A particle in a convex hexagon

The vertices are A(0, 0), B(3, 0), C(10, 1), D(9, 4), E(2, 4) and F(0, 2). Bound the lowest eigenvalue λ of the continuum −∇² with hard walls.

Bounds are rounded outwards (lower ones down, upper ones up), and mean energies are rounded up. Gaps and errors come from the printed bounds.

Each side has a linear function d that vanishes on it, and a point's distance from it is d/|∇d|.

side | function | length | value at (4, 2) | length/distance
AB | d₁ = y | 3 | 2 | 3/2
BC | d₂ = 7y + 3 − x | 5√2 | 13 | 50/13
CD | d₃ = 31 − 3x − y | √10 | 17 | 10/17
DE | d₄ = 4 − y | 7 | 2 | 7/2
EF | d₅ = x + 2 − y | 2√2 | 4 | 1
FA | d₆ = x | 2 | 4 | 1/2

The area is S = 33, the perimeter P = 25.062, and the last column adds up to Q = 10.9344. As d₁ + d₄ = 4, the inradius is R ≤ 4/(1 + 1) ≤ 2.000. With j = 2.4048255… the first zero of J₀, the classical inequalities for convex regions give:

name | inequality | bound
Hersch | λ ≥ (π/2R)² | 0.6168
Makai | λ ≥ (πP/4S)² | 0.3557
Faber–Krahn | λ ≥ πj²/S | 0.5505
Pólya–Szegő | λ ≤ j²Q/2S | 0.9582
Pólya | λ ≤ (πP/2S)² | 1.424

Next, |∇ψ|² = (7/9)(∂xψ)² + (2/27)(∂xψ + 3∂yψ)² + (1/27)(2∂xψ − 3∂yψ)². The longest chords in these directions are 10×(1, 0) (between C and (0, 1)), (4/3)×(1, 3) (between E and (2/3, 0)) and (29/23)×(2, −3) (between E and (104/23, 5/23)). On a chord t×v, the squared derivative along v costs at least π²/t², so λ ≥ π²(7/900 + 1/24 + 529/22707) ≥ 0.7179.

Barta's bound is the infimum of −∇²φ/φ for a positive φ. With φ = d₂ d₃^0.7 d₄^0.8 d₅^0.3 d₆^0.7 that ratio is

2.1/d₃² + 0.16/d₄² + 0.42/d₅² + 0.21/d₆² + 5.6/(d₂d₃) + 11.2/(d₂d₄) + 4.8/(d₂d₅) + 1.4/(d₂d₆) − 1.12/(d₃d₄) + 0.84/(d₃d₅) + 2.94/(d₃d₆) − 0.48/(d₄d₅) − 0.42/(d₅d₆).

Exact Bernstein coefficients on 19 triangles show it to be at least 0.58. At (3.3, 2.2), where d = (2.2, 15.1, 18.9, 1.8, 3.1, 3.3), it is 0.5821. This bound is below Hersch's.

Crouzeix–Raviart elements prove λ₂ ≥ 1.23, so Temple's bound is mean − variance/(1.23 − mean). The trial states are d₁d₂d₃d₄d₅d₆ times a polynomial. The mean energy and variance below belong to the polynomial that is best for Temple, and Rayleigh's upper bound has its own.

degree | terms | mean | variance | Temple | Rayleigh | gap/Rayleigh | time
0 | 1 | 0.9539 | 0.365 | no bound | 0.9539 | – | 7 ms
1 | 3 | 0.9197 | 0.372 | no bound | 0.8863 | – | 8 ms
2 | 6 | 0.9405 | 0.314 | no bound | 0.8707 | – | 10 ms
4 | 15 | 0.9850 | 0.167139 | 0.3028 | 0.8513 | 64% | 20 ms
6 | 28 | 1.01392 | 0.09576 | 0.5707 | 0.8458 | 33% | 30 ms
8 | 45 | 1.0213 | 0.068164 | 0.6946 | 0.8438 | 18% | 50 ms

Lehmann–Goerisch with 676 quintic finite-element functions gives 0.8418615 ≤ λ ≤ 0.8418636. Measured from the latter, Temple's error at degree 8 is about 76 times Rayleigh's. At B, with 171.9°, ψ grows as r^1.05, but these polynomials as r².